Li₄¹⁰⁺ as a chain of two pairs: a lower bound from the local energy of a Jastrow function, built term by term from a shortlist

Two electrons move around these fixed nuclei, with positions (x, y, z) in bohr:
  1: charge 3 at (0, 0, −1.4)
  2: charge 3 at (0, 0, −0.6)
  3: charge 3 at (0, 0, 0.6)
  4: charge 3 at (0, 0, 1.4)
E is the ground-state energy. In atomic units, without the constant repulsion between the nuclei, H = −∇²/2 + V, where ∇ acts on the coordinates of both electrons, u is the distance between them, and V is 1/u plus the sum over electrons and nuclei of −(charge)/(distance). Write Δ for ∇².
A variational calculation with many Gaussians gives −24.554, a little above E (computed). The task is to prove a lower bound without a basis set.

Terms that are alike share a coefficient, and are written as sums:
  Σ is over all the nuclei
  Σ_A is over nuclei 1 and 4
  Σ_B is over nuclei 2 and 3
  Σ_K is over the pairs (1, 2) and (4, 3), 0.80 apart
  Σ_L is over the pair (2, 3), 1.2 apart
Inside a sum, a is an electron's distance from the first nucleus and b from the second. So |∇a| = 1 and Δa = 2/a, and c = ∇a·∇b is the cosine of the angle between the directions to the two nuclei. Also r² = x² + y² + z². A term for one electron stands for its sum over both.
Terms for both electrons depend on u and, inside a sum, on the electrons' distances a₁ and a₂ from the nucleus, on Hylleraas's coordinates s = a₁ + a₂ and t = a₁ − a₂, and on the scalar product h of their positions measured from it. In those terms p = a₁a₂, and c is instead h/p, the cosine of the angle between the electrons. Then
  |∇s|² = 2, |∇t|² = 2, |∇u|² = 2, |∇h|² = (s² + t²)/2, ∇s·∇t = 0, ∇s·∇u = s(1 − c)/u, ∇s·∇h = sc, ∇t·∇u = t(1 + c)/u, ∇t·∇h = −tc, ∇u·∇h = −u, Δs = 2s/p, Δt = −2t/p, Δu = 4/u, Δh = 0.
They may also use v = z/√(0.2 + r²), with a subscript for the electron.

The local energy of φ = exp(−S) is
  W = Hφ/φ = V + ΔS/2 − |∇S|²/2.
For any state ψ, integration by parts gives ⟨ψ|H − W|ψ⟩ = ∫|∇ψ − ψ∇φ/φ|²/2 ≥ 0, so E ≥ inf W (Barta's inequality). Here S must be finite inside the region. It may have cusps, but no kink across a surface, which would add a delta function to W. W is concave in the coefficients of S, so optimizing them is a convex problem with one constraint for each configuration, and only a few constraints are active. Adding a multiple of f to S changes W at the rate Δf/2 − ∇S·∇f. It can raise the best bound by at most its coefficient times the sum of these rates, weighted by the active constraints' Lagrange multipliers. Limits are for ε → 0⁺. Where W diverges, the constraint is that its leading coefficient is not negative, and the rates are those of that coefficient. The rates use the printed coefficients. Multipliers and optimized values are only computed. The multipliers add up to 1, apart from those where W diverges, and negligible ones are left out. “Proved” means that W ≥ the bound was verified for all configurations by interval arithmetic on boxes, with 1/r as a coordinate far away, and with each pole bounded through its coefficient. In six dimensions that is costly, so only the last S is proved. To keep it affordable, the optimization holds the coefficient of each pole at a nucleus above 0.036, and that of 1/u above 0.15. The proved bound is rounded down, and the gaps and the final percentage come from the printed energies.

Start with S = α Σ_A(a) + β Σ_B(a), a product of orbitals on all the nuclei. W's poles at the nuclei must not be negative, so α ≥ 3 and β ≥ 3. But far away all the ∇a are parallel, so |∇S|² tends to at least 288, and the best bound is only −144. S needs each cusp only near its own nucleus.

The first new term comes from a scan of logarithms and reciprocals of sums over the nuclei, with constants sized from the charges and the variational calculation. Every candidate in turn is added, with all the coefficients roughly optimized, and one is picked by how much of the gap to the computed E it closes, with a penalty for its length. The other candidates shown are sampled afterwards, favouring those that gain, but leaving out any that beat it or nearly tie.

Round 1. About 40 candidates are tried for a term γf, including these:
  f = ln(Σ(1/(2 + a)²)), for which, with m for the sum, ∇m = Σ((−2/(2 + a)³)∇a), Δm = Σ(6/(2 + a)⁴ − 4/(a(2 + a)³)) and Δf = Δm/m − |∇m|²/m².
  f = ln(0.5 Σ_A(exp(−6a)) + Σ_B(exp(−6a))).
  f = 1/Σ(1/(2 + a)), for which, with m for the sum, ∇m = Σ((−1/(2 + a)²)∇a), Δm = Σ(2/(2 + a)³ − 2/(a(2 + a)²)) and Δf = 2|∇m|²/m³ − Δm/m².
  f = ln(0.5 Σ_A(exp(−2.5a)) + Σ_B(exp(−2.5a))).
With all the coefficients optimized again:
  f | best γ | bound
  ln(Σ(1/(2 + a)²)) | −8.3 | −28.2
  ln(0.5 Σ_A(exp(−6a)) + Σ_B(exp(−6a))) | −0.49 | −31.8
  1/Σ(1/(2 + a)) | 34 | −27.5
  ln(0.5 Σ_A(exp(−2.5a)) + Σ_B(exp(−2.5a))) | −1.4 | −25.5
Keep ln(0.5 Σ_A(exp(−2.5a)) + Σ_B(exp(−2.5a))), so that S = α Σ_A(a) + β Σ_B(a) + γ ln(0.5 Σ_A(exp(−2.5a)) + Σ_B(exp(−2.5a))).
Refined further, the optimum has γ ≈ −1.45, β ≈ −0.198 and α ≈ 0.536, and before rounding gives inf W ≈ −25.5 (computed), which leaves a gap of 0.95 to the computed E.
At the optimum, the active constraints are:
  (1) electron 1 at (0.35, 0, −1.14), 0.44 from nucleus 1; electron 2 at (−0.35, 0, 1.14), 0.44 from nucleus 4; u ≈ 2.4: multiplier 0.9
  (2) electron 1 at (−0.02, 0, 0.43), 0.17 from nucleus 3; electron 2 at (0.36, 0, −1.19), 0.42 from nucleus 1; u ≈ 1.7: multiplier 0.1
  (3) electron 1 at (ε, 0, 0.6), on nucleus 3; electron 2 at (0.37, 0, 1.89), 0.61 from nucleus 4; u ≈ 1.3: εW → β − 2.23γ − 3 (to three digits), multiplier 1.2

Later terms often gain nothing until others are there, so a larger search, which is not shown, first makes a shortlist. From about 230 simple terms, sized in the same way, it adds many to S, picking each to reduce the mean square of W's shortfall below a goal near the computed E. It then drops the least useful of them until eight are left, and repeats the adding and dropping twice more.
The later rounds go back to the S of round 1, and only decide in what order to add these terms, and when to stop. Each optimizes roughly with every unused one, then fully with the three that look best, and keeps the best of those. Their pairs are tried too, and the best pair is kept instead if it does clearly better and none of the three gains much alone. Only then are the pairs shown, without near-ties. A few other terms are drawn at random for comparison. They are never kept, and are left out if they nearly tie with the best of the three, or beat it.

Round 2. The shortlist has eight candidates for a term δf, and these look best:
  f = Σ_L(ln(0.5 + (a − b)²)), Δf = Σ_L(4(a − b)/(a(0.5 + (a − b)²)) − 4(a − b)/(b(0.5 + (a − b)²)) + 4(1 − c)/(0.5 + (a − b)²) + 8(a − b)²(c − 1)/(0.5 + (a − b)²)²).
  f = v₁v₂.
  f = ln(2 Σ_A(exp(−2.5a)) + Σ_B(exp(−2.5a))).
Others, for comparison:
  f = Σ_A(u²/(1 + s)³), Δf = Σ_A(12/(1 + s)³ − 12s(1 − c)/(1 + s)⁴ − 6su²/(p(1 + s)⁴) + 24u²/(1 + s)⁵).
  f = Σ_B(h/(1 + s)²), Δf = Σ_B(−4hs/(p(1 + s)³) − 4sc/(1 + s)³ + 12h/(1 + s)⁴).
  f = Σ_B(u/(0.3 + s)²), Δf = Σ_B(4/(u(0.3 + s)²) − 4s(1 − c)/(u(0.3 + s)³) − 4su/(p(0.3 + s)³) + 12u/(0.3 + s)⁴).
With all the coefficients optimized again:
  f | rates at (1), (2), (3) | weighted sum | best δ | bound
  Σ_L(ln(0.5 + (a − b)²)) | −0.43, 0.44, −1.2 | −1.8 | −0.073 | −25.383
  v₁v₂ | 0.41, 0.83, 0 | 0.45 | 0.32 | −25.385
  ln(2 Σ_A(exp(−2.5a)) + Σ_B(exp(−2.5a))) | 1.2, −3.3, −1.9 | −1.5 | −0.10 | −25.389
  Σ_A(u²/(1 + s)³) | −0.15, 0.25, 0 | −0.11 | no gain (meaning under about 1% of what is left to gain)
  Σ_B(h/(1 + s)²) | 0.59, −0.57, 0 | 0.47 | 0.030 | −25.484
  Σ_B(u/(0.3 + s)²) | 0.090, −0.33, −0.61 | −0.68 | no gain
Keep Σ_L(ln(0.5 + (a − b)²)), so that S = α Σ_A(a) + β Σ_B(a) + γ ln(0.5 Σ_A(exp(−2.5a)) + Σ_B(exp(−2.5a))) + δ Σ_L(ln(0.5 + (a − b)²)).
Refined further, the optimum has δ ≈ −0.072, γ ≈ −1.37, β ≈ −0.104 and α ≈ 0.525, and before rounding gives inf W ≈ −25.38 (computed), which leaves a gap of 0.83.
At the optimum, the active constraints are:
  (1) electron 1 at (−0.33, 0.01, 1.17), 0.40 from nucleus 4; electron 2 at (0.33, 0, −1.17), 0.40 from nucleus 1; u ≈ 2.4: multiplier 0.67
  (2) electron 1 at (−0.02, 0, 0.31), 0.29 from nucleus 3; electron 2 at (0.34, 0, −1.28), 0.36 from nucleus 1; u ≈ 1.6: multiplier 0.23
  (3) electron 1 at (0, 0, 1.67), 0.27 from nucleus 4; electron 2 at (0, 0, −0.05), 0.55 from nucleus 2; u ≈ 1.7: multiplier 0.1
  (4) electron 1 at (ε, 0, 0.6), on nucleus 3; electron 2 at (0.41, 0, −1.17), 0.47 from nucleus 1; u ≈ 1.8: εW → β − 2.23γ − 1.24δ − 3 (to three digits), multiplier 1

Round 3. The shortlist has seven candidates for a term ηf, and these look best:
  f = v₁v₂.
  f = Σ_K(a/(0.3 + b)), Δf = Σ_K(2/(a(0.3 + b)) − 2a/(b(0.3 + b)²) − 2c/(0.3 + b)² + 2a/(0.3 + b)³).
  f = ln(2 Σ_A(exp(−2.5a)) + Σ_B(exp(−2.5a))).
Others, for comparison:
  f = Σ_A(ln(0.3 + s)), Δf = Σ_A(2s/(p(0.3 + s)) − 2/(0.3 + s)²).
  f = Σ_K(ln(0.5 + ab)), Δf = Σ_K(2a/(b(0.5 + ab)) + 2b/(a(0.5 + ab)) + 2c/(0.5 + ab) − a²/(0.5 + ab)² − b²/(0.5 + ab)² − 2abc/(0.5 + ab)²).
  f = Σ_A(1/(0.05 + a²)), Δf = Σ_A(8a²/(0.05 + a²)³ − 6/(0.05 + a²)²).
With all the coefficients optimized again:
  f | rates at (1), (2), (3), (4) | weighted sum | best η | bound
  v₁v₂ | 0.47, 0.87, 0.35, 0 | 0.55 | 0.18 | −25.34
  Σ_K(a/(0.3 + b)) | 3.1, −3.8, −2.9, −8.9 | −8.0 | −0.021 | −25.32
  ln(2 Σ_A(exp(−2.5a)) + Σ_B(exp(−2.5a))) | 0.13, −0.082, 1.4, −1.9 | −1.7 | −0.11 | −25.25
  Σ_A(ln(0.3 + s)) | −0.14, 0.56, −0.77, 0 | −0.042 | no gain
  Σ_K(ln(0.5 + ab)) | −1.7, 3.1, −1.6, 1.6 | 1.0 | 0.13 | −25.27
  Σ_A(1/(0.05 + a²)) | 67, 56, 110, 0 | 69 | 0.0025 | −25.29
Keep ln(2 Σ_A(exp(−2.5a)) + Σ_B(exp(−2.5a))), so that S = α Σ_A(a) + β Σ_B(a) + γ ln(0.5 Σ_A(exp(−2.5a)) + Σ_B(exp(−2.5a))) + δ Σ_L(ln(0.5 + (a − b)²)) + η ln(2 Σ_A(exp(−2.5a)) + Σ_B(exp(−2.5a))).
Refined further, the optimum has η ≈ −0.109, δ ≈ −0.0688, γ ≈ −1.26, β ≈ −0.0563 and α ≈ 0.454, and before rounding gives inf W ≈ −25.25 (computed), which leaves a gap of 0.70.
At the optimum, the active constraints are:
  (1) electron 1 at (−0.34, 0, 0.78), 0.38 from nucleus 3; electron 2 at (0.34, 0, −0.78), 0.38 from nucleus 2; u ≈ 1.7: multiplier 0.61
  (2) electron 1 at (−0.06, 0, 0.34), 0.27 from nucleus 3; electron 2 at (0.33, 0, −1.21), 0.38 from nucleus 1; u ≈ 1.6: multiplier 0.25
  (3) electron 1 at (−0.01, 0, 1.64), 0.24 from nucleus 4; electron 2 at (0, 0, −0.06), 0.54 from nucleus 2; u ≈ 1.7: multiplier 0.14
  (4) electron 1 at (ε, 0, 0.6), on nucleus 3; electron 2 at (0.41, 0, −1.17), 0.47 from nucleus 1; u ≈ 1.8: εW → β − 2.23γ − 1.24δ − 1.87η − 3 (to three digits), multiplier 0.77

Round 4. The shortlist has six candidates for a term ζf, and these look best:
  f = Σ_B(1/((0.3 + a₁²)(0.3 + a₂²))).
  f = v₁v₂.
  f = Σ(u²/(0.3 + s + u)²), Δf = Σ(12/(0.3 + s + u)² − 8s(1 − c)/(0.3 + s + u)³ − 24u/(0.3 + s + u)³ − 4su²/(p(0.3 + s + u)³) + 12su(1 − c)/(0.3 + s + u)⁴ + 24u²/(0.3 + s + u)⁴).
Another, for comparison:
  f = Σ_K(ln(a + b)), Δf = Σ_K(2/(a(a + b)) + 2/(b(a + b)) − 2(1 + c)/(a + b)²).
With all the coefficients optimized again:
  f | rates at (1), (2), (3), (4) | weighted sum | best ζ | bound
  Σ_B(1/((0.3 + a₁²)(0.3 + a₂²))) | 6.2, −2.1, 5.4, 0 | 4.0 | 0.012 | −25.22
  v₁v₂ | 0.91, 0.84, 0.43, 0 | 0.83 | 0.19 | −25.18
  Σ(u²/(0.3 + s + u)²) | −0.88, 0.43, −0.83, −0.11 | −0.63 | −0.050 | −25.22
  Σ_K(ln(a + b)) | −2.2, −0.34, −4.0, 1.3 | −0.99 | −0.090 | −25.21
Keep v₁v₂, so that S = α Σ_A(a) + β Σ_B(a) + γ ln(0.5 Σ_A(exp(−2.5a)) + Σ_B(exp(−2.5a))) + δ Σ_L(ln(0.5 + (a − b)²)) + η ln(2 Σ_A(exp(−2.5a)) + Σ_B(exp(−2.5a))) + ζv₁v₂.
Refined further, the optimum has ζ ≈ 0.193, η ≈ −0.158, δ ≈ −0.0493, γ ≈ −1.21, β ≈ −0.0222 and α ≈ 0.371, and before rounding gives inf W ≈ −25.18 (computed), which leaves a gap of 0.63.
At the optimum, the active constraints are:
  (1) electron 1 at (0.35, 0, −0.47), 0.37 from nucleus 2; electron 2 at (−0.29, 0, 1.12), 0.40 from nucleus 4; u ≈ 1.7: multiplier 0.48
  (2) electron 1 at (−0.36, 0, 0.71), 0.38 from nucleus 3; electron 2 at (0.37, 0, −0.71), 0.39 from nucleus 2; u ≈ 1.6: multiplier 0.39
  (3) electron 1 at (0, 0, 1.58), 0.18 from nucleus 4; electron 2 at (0, 0, 0.14), 0.46 from nucleus 3; u ≈ 1.4: multiplier 0.13
  (4) electron 1 at (ε, 0, 0.6), on nucleus 3; electron 2 at (0.41, 0, −1.17), 0.47 from nucleus 1; u ≈ 1.8: εW → β − 2.23γ − 1.24δ − 1.87η − 3 (to three digits), multiplier 1

Round 5. The shortlist has five candidates for a term κf, and these look best:
  f = Σ(u²/(0.3 + s + u)²).
  f = Σ_B(1/((0.3 + a₁²)(0.3 + a₂²))).
  f = Σ_K(a/(0.3 + b)).
Others, for comparison:
  f = Σ(t²/((0.5 + s)(0.5 + u))).
  f = z²/(0.1 + r²), Δf = 2/(0.1 + r²) − 14z²/(0.1 + r²)² + 8r²z²/(0.1 + r²)³.
With all the coefficients optimized again:
  f | rates at (1), (2), (3), (4) | weighted sum | best κ | bound
  Σ(u²/(0.3 + s + u)²) | −0.28, −0.79, −1.5, −0.11 | −0.75 | −0.057 | −25.15
  Σ_B(1/((0.3 + a₁²)(0.3 + a₂²))) | 3.4, 6.6, 8.8, 0 | 5.4 | 0.017 | −25.10
  Σ_K(a/(0.3 + b)) | 3.6, 6.5, −1.8, −8.9 | −4.9 | −0.0081 | −25.15
  Σ(t²/((0.5 + s)(0.5 + u))) | 1.8, 2.4, −2.7, −0.94 | 0.51 | no gain
  z²/(0.1 + r²) | 0.79, −0.067, 0.42, 0 | 0.41 | no gain
Keep Σ_B(1/((0.3 + a₁²)(0.3 + a₂²))), so that S = α Σ_A(a) + β Σ_B(a) + γ ln(0.5 Σ_A(exp(−2.5a)) + Σ_B(exp(−2.5a))) + δ Σ_L(ln(0.5 + (a − b)²)) + η ln(2 Σ_A(exp(−2.5a)) + Σ_B(exp(−2.5a))) + ζv₁v₂ + κ Σ_B(1/((0.3 + a₁²)(0.3 + a₂²))).
Refined further, the optimum has κ ≈ 0.0168, ζ ≈ 0.189, η ≈ −0.152, δ ≈ −0.0434, γ ≈ −1.21, β ≈ −0.0104 and α ≈ 0.404, and before rounding gives inf W ≈ −25.1 (computed), which leaves a gap of 0.55.
At the optimum, the active constraints are:
  (1) electron 1 at (0.35, 0, −0.6), 0.35 from nucleus 2; electron 2 at (−0.33, 0.01, 1.15), 0.41 from nucleus 4; u ≈ 1.9: multiplier 0.54
  (2) electron 1 at (0.35, 0, −0.73), 0.37 from nucleus 2; electron 2 at (−0.35, 0, 0.73), 0.37 from nucleus 3; u ≈ 1.6: multiplier 0.21
  (3) electron 1 at (0, 0, 1.63), 0.23 from nucleus 4; electron 2 at (0, 0, 0.11), 0.49 from nucleus 3; u ≈ 1.5: multiplier 0.13
  (4) electron 1 at (−0.06, 0, 0.75), 0.16 from nucleus 3; electron 2 at (0.02, 0, 0.09), 0.51 from nucleus 3; u ≈ 0.66: multiplier 0.09
  (5) electron 1 at (−0.12, 0, 0.5), 0.16 from nucleus 3; electron 2 at (0.12, 0, −0.5), 0.16 from nucleus 2; u ≈ 1.0: multiplier 0.03
  (6) electron 1 at (ε, 0, 0.6), on nucleus 3; electron 2 at (0.41, 0, −1.17), 0.47 from nucleus 1; u ≈ 1.8: εW → β − 2.23γ − 1.24δ − 1.87η − 3 (to three digits), multiplier 0.47

Round 6. The shortlist has four candidates for a term νf, and these look best:
  f = Σ(t²/(1 + s)²), Δf = Σ(4/(1 + s)² − 4t²/(p(1 + s)²) − 4st²/(p(1 + s)³) + 12t²/(1 + s)⁴).
  f = Σ(u²/(0.3 + s + u)²).
  f = Σ_K(a/(0.3 + b)).
Others, for comparison:
  f = Σ(t²/(1 + u)²), Δf = Σ(4/(1 + u)² − 4t²/(p(1 + u)²) − 8t²(2 + c)/(u(1 + u)³) + 12t²/(1 + u)⁴).
  f = Σ_K(ln(a² + b²)), Δf = Σ_K(12/(a² + b²) − 4a²/(a² + b²)² − 4b²/(a² + b²)² − 8abc/(a² + b²)²).
  f = Σ_B(1/(1 + s)), Δf = Σ_B(4/(1 + s)³ − 2s/(p(1 + s)²)).
With all the coefficients optimized again:
  f | rates at (1), (2), (3), (4), (5), (6) | weighted sum | best ν | bound
  Σ(t²/(1 + s)²) | 0.96, 0.89, −1.1, −0.63, 0.11, −0.75 | 0.16 | no gain
  Σ(u²/(0.3 + s + u)²) | −0.49, −0.82, −1.2, −0.94, 1.3, −0.11 | −0.69 | −0.050 | −25.08
  Σ_K(a/(0.3 + b)) | 4.1, 6.9, −2.6, 3.9, −23, −8.9 | −1.2 | no gain
  Σ(t²/(1 + u)²) | 1.34, 1.54, −2.72, −4.48, −1.28, −0.458 | 0.037 | no gain
  Σ_K(ln(a² + b²)) | −1.7, −1.5, −7.4, 15, 1.5, 0 | −0.8 | no gain
  Σ_B(1/(1 + s)) | 0.25, 0.41, 0.54, −1.5, −2.0, −0.13 | 0.035 | no gain
Keep Σ(u²/(0.3 + s + u)²), so that S = α Σ_A(a) + β Σ_B(a) + γ ln(0.5 Σ_A(exp(−2.5a)) + Σ_B(exp(−2.5a))) + δ Σ_L(ln(0.5 + (a − b)²)) + η ln(2 Σ_A(exp(−2.5a)) + Σ_B(exp(−2.5a))) + ζv₁v₂ + κ Σ_B(1/((0.3 + a₁²)(0.3 + a₂²))) + ν Σ(u²/(0.3 + s + u)²).
Refined further, the optimum has ν ≈ −0.0469, κ ≈ 0.0152, ζ ≈ 0.212, η ≈ −0.17, δ ≈ −0.0413, γ ≈ −1.19, β ≈ 0.00444 and α ≈ 0.384, and before rounding gives inf W ≈ −25.08 (computed), which leaves a gap of 0.53.
At the optimum, the active constraints with the largest multipliers, apart from those where W diverges, are:
  (1) electron 1 at (0.35, 0, −0.56), 0.35 from nucleus 2; electron 2 at (0.31, 0.01, 1.19), 0.37 from nucleus 4; u ≈ 1.8: multiplier 0.53
  (2) electron 1 at (−0.34, 0.01, 0.69), 0.35 from nucleus 3; electron 2 at (0.34, 0, −0.69), 0.35 from nucleus 2; u ≈ 1.5: multiplier 0.22
  (3) electron 1 at (−0.07, 0, 0.77), 0.18 from nucleus 3; electron 2 at (0.01, 0, 0.08), 0.52 from nucleus 3; u ≈ 0.69: multiplier 0.08
  (4) electron 1 at (0.01, 0, 1.6), 0.20 from nucleus 4; electron 2 at (0.38, 0, −0.48), 0.40 from nucleus 2; u ≈ 2.1: multiplier 0.07

Round 7. The shortlist has three candidates for a term τf:
  f = Σ_K(a/(0.3 + b)).
  f = Σ(t²/(1 + s)²).
  f = Σ(t²/(0.3 + s + u)), Δf = Σ(4/(0.3 + s + u) − 4t²/(p(0.3 + s + u)) − 4t²(2 + c)/(u(0.3 + s + u)²) − 2st²/(p(0.3 + s + u)²) + 4st²(1 − c)/(u(0.3 + s + u)³) + 8t²/(0.3 + s + u)³).
Others, for comparison:
  f = Σ_B(h²/(0.3 + s)⁴), Δf = Σ_B((s² + t²)/(0.3 + s)⁴ − 8h²s/(p(0.3 + s)⁵) − 16hsc/(0.3 + s)⁵ + 40h²/(0.3 + s)⁶).
  f = Σ(t²/(0.5 + u)²), Δf = Σ(4/(0.5 + u)² − 4t²/(p(0.5 + u)²) − 8t²(2 + c)/(u(0.5 + u)³) + 12t²/(0.5 + u)⁴).
  f = Σ(t²/(2 + s + u)²), Δf = Σ(4/(2 + s + u)² − 4t²/(p(2 + s + u)²) − 8t²(2 + c)/(u(2 + s + u)³) − 4st²/(p(2 + s + u)³) + 12st²(1 − c)/(u(2 + s + u)⁴) + 24t²/(2 + s + u)⁴).
With all the coefficients optimized again:
  f | best τ | bound
  Σ_K(a/(0.3 + b)) | no gain
  Σ(t²/(1 + s)²) | 0.067 | −25.06
  Σ(t²/(0.3 + s + u)) | no gain
  Σ_B(h²/(0.3 + s)⁴) | no gain
  Σ(t²/(0.5 + u)²) | no gain
  Σ(t²/(2 + s + u)²) | no gain
Some pairs, as τf + ξg:
  f | g | best τ, ξ | bound
  Σ(t²/(1 + s)²) | Σ_K(a/(0.3 + b)) | 0.15, −0.0059 | −25.06
  Σ(t²/(1 + s)²) | Σ(t²/(0.3 + s + u)) | 0.32, −0.089 | −25.01
  Σ_K(a/(0.3 + b)) | Σ(t²/(0.3 + s + u)) | −0.00043, 0.0042 | −25.07
Keep Σ(t²/(1 + s)²) and Σ(t²/(0.3 + s + u)), so that S = α Σ_A(a) + β Σ_B(a) + γ ln(0.5 Σ_A(exp(−2.5a)) + Σ_B(exp(−2.5a))) + δ Σ_L(ln(0.5 + (a − b)²)) + η ln(2 Σ_A(exp(−2.5a)) + Σ_B(exp(−2.5a))) + ζv₁v₂ + κ Σ_B(1/((0.3 + a₁²)(0.3 + a₂²))) + ν Σ(u²/(0.3 + s + u)²) + τ Σ(t²/(1 + s)²) + ξ Σ(t²/(0.3 + s + u)).
Refined further, the optimum has ξ ≈ −0.0879, τ ≈ 0.318, ν ≈ −0.129, κ ≈ 0.0229, ζ ≈ 0.166, η ≈ −0.198, δ ≈ −0.0711, γ ≈ −1.21, β ≈ 0.0197 and α ≈ 0.361, and before rounding gives inf W ≈ −25.01 (computed), which leaves a gap of 0.46.
At the optimum, the active constraints with the largest multipliers, apart from those where W diverges, are:
  (1) electron 1 at (0.42, 0, −0.82), 0.47 from nucleus 2; electron 2 at (−0.06, 0.41, 0.83), 0.47 from nucleus 3; u ≈ 1.8: multiplier 0.47
  (2) electron 1 at (0.34, 0.03, 1.16), 0.42 from nucleus 4; electron 2 at (0.45, 0, −0.53), 0.46 from nucleus 2; u ≈ 1.7: multiplier 0.32
  (3) electron 1 at (−0.15, 0, 0.75), 0.21 from nucleus 3; electron 2 at (0.01, 0, −0.01), 0.59 from nucleus 2; u ≈ 0.78: multiplier 0.14
  (4) electron 1 at (0, 0, 0.41), 0.19 from nucleus 3; electron 2 at (0, 0, −0.41), 0.19 from nucleus 2; u ≈ 0.82: multiplier 0.05

Round 8. The shortlist has one candidate for a term θf:
  f = Σ_K(a/(0.3 + b)).
Others, for comparison:
  f = Σ(t²/(2 + s + u)²).
  f = Σ_A(t²/(2 + s + u)²), Δf = Σ_A(4/(2 + s + u)² − 4t²/(p(2 + s + u)²) − 8t²(2 + c)/(u(2 + s + u)³) − 4st²/(p(2 + s + u)³) + 12st²(1 − c)/(u(2 + s + u)⁴) + 24t²/(2 + s + u)⁴).
  f = ln(2 Σ_A(exp(−4a)) + Σ_B(exp(−4a))).
  f = Σ(t²/(1 + s + u)), Δf = Σ(4/(1 + s + u) − 4t²/(p(1 + s + u)) − 4t²(2 + c)/(u(1 + s + u)²) − 2st²/(p(1 + s + u)²) + 4st²(1 − c)/(u(1 + s + u)³) + 8t²/(1 + s + u)³).
With all the coefficients optimized again:
  f | best θ | bound
  Σ_K(a/(0.3 + b)) | −0.015 | −24.94
  Σ(t²/(2 + s + u)²) | −0.91 | −25.00
  Σ_A(t²/(2 + s + u)²) | −1.1 | −25.00
  ln(2 Σ_A(exp(−4a)) + Σ_B(exp(−4a))) | 0.040 | −24.99
  Σ(t²/(1 + s + u)) | 0.25 | −25.00
Keep Σ_K(a/(0.3 + b)), so that S = α Σ_A(a) + β Σ_B(a) + γ ln(0.5 Σ_A(exp(−2.5a)) + Σ_B(exp(−2.5a))) + δ Σ_L(ln(0.5 + (a − b)²)) + η ln(2 Σ_A(exp(−2.5a)) + Σ_B(exp(−2.5a))) + ζv₁v₂ + κ Σ_B(1/((0.3 + a₁²)(0.3 + a₂²))) + ν Σ(u²/(0.3 + s + u)²) + τ Σ(t²/(1 + s)²) + ξ Σ(t²/(0.3 + s + u)) + θ Σ_K(a/(0.3 + b)).
Refined further, the optimum has θ ≈ −0.0153, ξ ≈ −0.14, τ ≈ 0.529, ν ≈ −0.17, κ ≈ 0.0217, ζ ≈ 0.169, η ≈ −0.161, δ ≈ −0.0677, γ ≈ −1.26, β ≈ −0.0567 and α ≈ 0.462, and before rounding gives inf W ≈ −24.94 (computed), which leaves a gap of 0.39.

With the coefficients rounded one at a time, optimizing the rest again, and with room left for the interval arithmetic,
  S = 0.49 Σ_A(a) − 0.074 Σ_B(a) − 1.272 ln(0.5 Σ_A(exp(−2.5a)) + Σ_B(exp(−2.5a))) − 0.07 Σ_L(ln(0.5 + (a − b)²)) − 0.14 ln(2 Σ_A(exp(−2.5a)) + Σ_B(exp(−2.5a))) + 0.16v₁v₂ + 0.02 Σ_B(1/((0.3 + a₁²)(0.3 + a₂²))) − 0.18 Σ(u²/(0.3 + s + u)²) + 0.57 Σ(t²/(1 + s)²) − 0.16 Σ(t²/(0.3 + s + u)) − 0.02 Σ_K(a/(0.3 + b))
is proved to give E ≥ −24.97. Without the electrons' repulsion the energy would be −25.55 (computed), so the bound recovers about 58% of what the repulsion adds.